Delsarte–Yudin bounds for 160 particles on the sphere S¹¹ with the long-range repulsion −r

N = 160 classical particles lie on the unit sphere in ℝ¹², and r is the chord between two. The energy E sums −r over all 12720 pairs, and E₀ is its minimum.

Bounds are rounded outwards (lower ones down, upper ones up). Gaps come from the printed bounds, and shares of the gap are rounded so that they add up.

With t = x·y = 1 − r²/2, a pair has f(t) = −(2 − 2t)^(1/2). The zonal polynomials of S¹¹ are P₁ = t, P₂ = (12t² − 1)/11, P₃ = (14t³ − 3t)/11, P₄ = (224t⁴ − 84t² + 3)/143, P₅ = (288t⁵ − 160t³ + 15t)/143, P₆ = (384t⁶ − 288t⁴ + 48t² − 1)/143, … By the addition theorem, each structure factor S_k = 1 + (1/80) Σ_pairs P_k(t) is a sum of squares. For h = Σ c_k P_k,
E = 12800 c₀ − 80 h(1) + Σ_pairs (f − h) + 80 Σ_(k≥1) c_k S_k,
so E₀ ≥ 12800 c₀ − 80 h(1) if h ≤ f and c₁, c₂, … ≥ 0.

Where should h touch f? The uniform moments are ⟨t^j⟩ = 0, 1/12, 0, 1/56, 0, 5/896, … If S₁ to S_m vanished, a particle's 159 partners would have Σ t^j = 160⟨t^j⟩ − 1 = −1, 37/3, −1, 13/7, −1, −3/28, … up to j = m. Rule m, the Gauss or Radau quadrature for these sums, puts w partners at each root t of a polynomial. As f's derivatives are nonnegative, its Hermite interpolant there is an h ≤ f. Each has c_k ≥ 0, and proves E₀ ≥ 80 Σ w f. The last column is the rule's own 1 + Σ w P_(m+1)(t), which no real configuration can make negative. All entries are calculated from the unrounded t and w.
m | polynomial | t (w) | f(t) | lower bound | S_(m+1)
1 | 159t + 1 | −0.006 (159) | −1.419 | −18046 | −13
2 | (t + 1)(237t − 17) | −1 (11.57), 0.072 (147.43) | −2.000, −1.363 | −17921.9 | −13
3 | 441t² + 33t − 34 | −0.318 (70.67), 0.243 (88.33) | −1.623, −1.231 | −17873.78 | −1.3
4 | (t + 1)(238t² − t − 17) | −1 (1.05), −0.265 (79.5), 0.269 (78.45) | −2.000, −1.591, −1.209 | −17871.522 | −0.089
5 | 490t³ + 462t² − 39t − 33 | −0.952 (1.3), −0.261 (79.79), 0.271 (77.92) | −1.976, −1.588, −1.208 | −17871.471 | 3.0
At m = 6, the rule has a root outside (−1, 1). Rule 5 has S₇ = 0.30, S₈ = 1.1, S₉ = 0.40, S₁₀ = 1.7, S₁₁ = 0.59, and nothing negative up to k = 20, so by duality those degrees add nothing.

For an explicit h of degree 5, round the nodes to −0.95, −0.95, −0.25, −0.25, 0.25, 0.25 (doubled where h is tangent). Calculated unrounded and shown to 7 decimals, f's divided differences are
order 0: −1.9748418, −1.9748418, −1.5811388, −1.5811388, −1.2247449, −1.2247449
order 1: 0.5063697, 0.5624328, 0.6324555, 0.7127879, 0.8164966
order 2: 0.0800901, 0.1000325, 0.1606648, 0.2074173
order 3: 0.0284892, 0.0505269, 0.0935051
order 4: 0.0183648, 0.0358152
order 5: 0.014542
h = −1.9748418 + 0.5063697(t + 0.95) + 0.0800901(t + 0.95)² + 0.0284892(t + 0.95)²(t + 0.25) + 0.0183648(t + 0.95)²(t + 0.25)² + 0.014542(t + 0.95)²(t + 0.25)²(t − 0.25)
= −1.4142505 + 0.7070007t + 0.1778373t² + 0.0916874t³ + 0.0496301t⁴ + 0.014542t⁵
= −1.3985445 + 0.7276217 P₁ + 0.1800779 P₂ + 0.0783878 P₃ + 0.0316835 P₄ + 0.0072205 P₅.
Here f − h = (t + 0.95)²(t + 0.25)²(t − 0.25)² f⁽⁶⁾(ξ)/720 ≥ 0, h(1) = −0.3735531 and E₀ ≥ −17871.49.

The best of 66 numerical descents has, numerically, 138 kinds of site, with t from −0.998 to 0.487. Its verified energy gives −17871.471 ≤ E₀ ≤ −17870.666. Random positions average −17786.02, so the correlation energy (the amount that the upper bound saves) is 84.65. Relative to the correlation energy, the gap is 207% at degree 1, 61% at 2, 3.7% at 3, 1.0% at 4 and 0.95% at 5.

Of the remaining gap of 0.805, Σ (f − h) supplies 32.6% (all shares are uncertified, and from unrounded values). Here the trial's pairs are assigned to the relaxed optimum's nearest shell in t:
r | partners, relaxed | partners, trial | share of gap
1.208 | 77.9 | 79.19 | 23.7%
1.588 | 79.8 | 78.81 | 8.6%
1.976 | 1.30 | 1 | 0.3%
The S_k supply 67.4%. Forbidding P_k at degree 5 adds the last column to the relative gap. A 0 means zero within the solvers' tolerance.
k | c_k | relaxed S_k | trial S_k | share of gap | loss
1 | 0.728 | 0 | 7.3×10⁻¹⁰ | under 0.1% | 4500%
2 | 0.180 | 0 | 9.6×10⁻⁵ | 0.2% | 205%
3 | 0.0790 | 0 | 0.0019 | 1.5% | 47%
4 | 0.0322 | 0 | 0.11 | 33.7% | 2.7%
5 | 0.00738 | 0 | 0.44 | 32.0% | 0.060%

No slack term can exceed the gap, so a ground state has S₁ ≤ 0.805/(80c₁) ≤ 0.014, or |Σx| ≤ 1.5.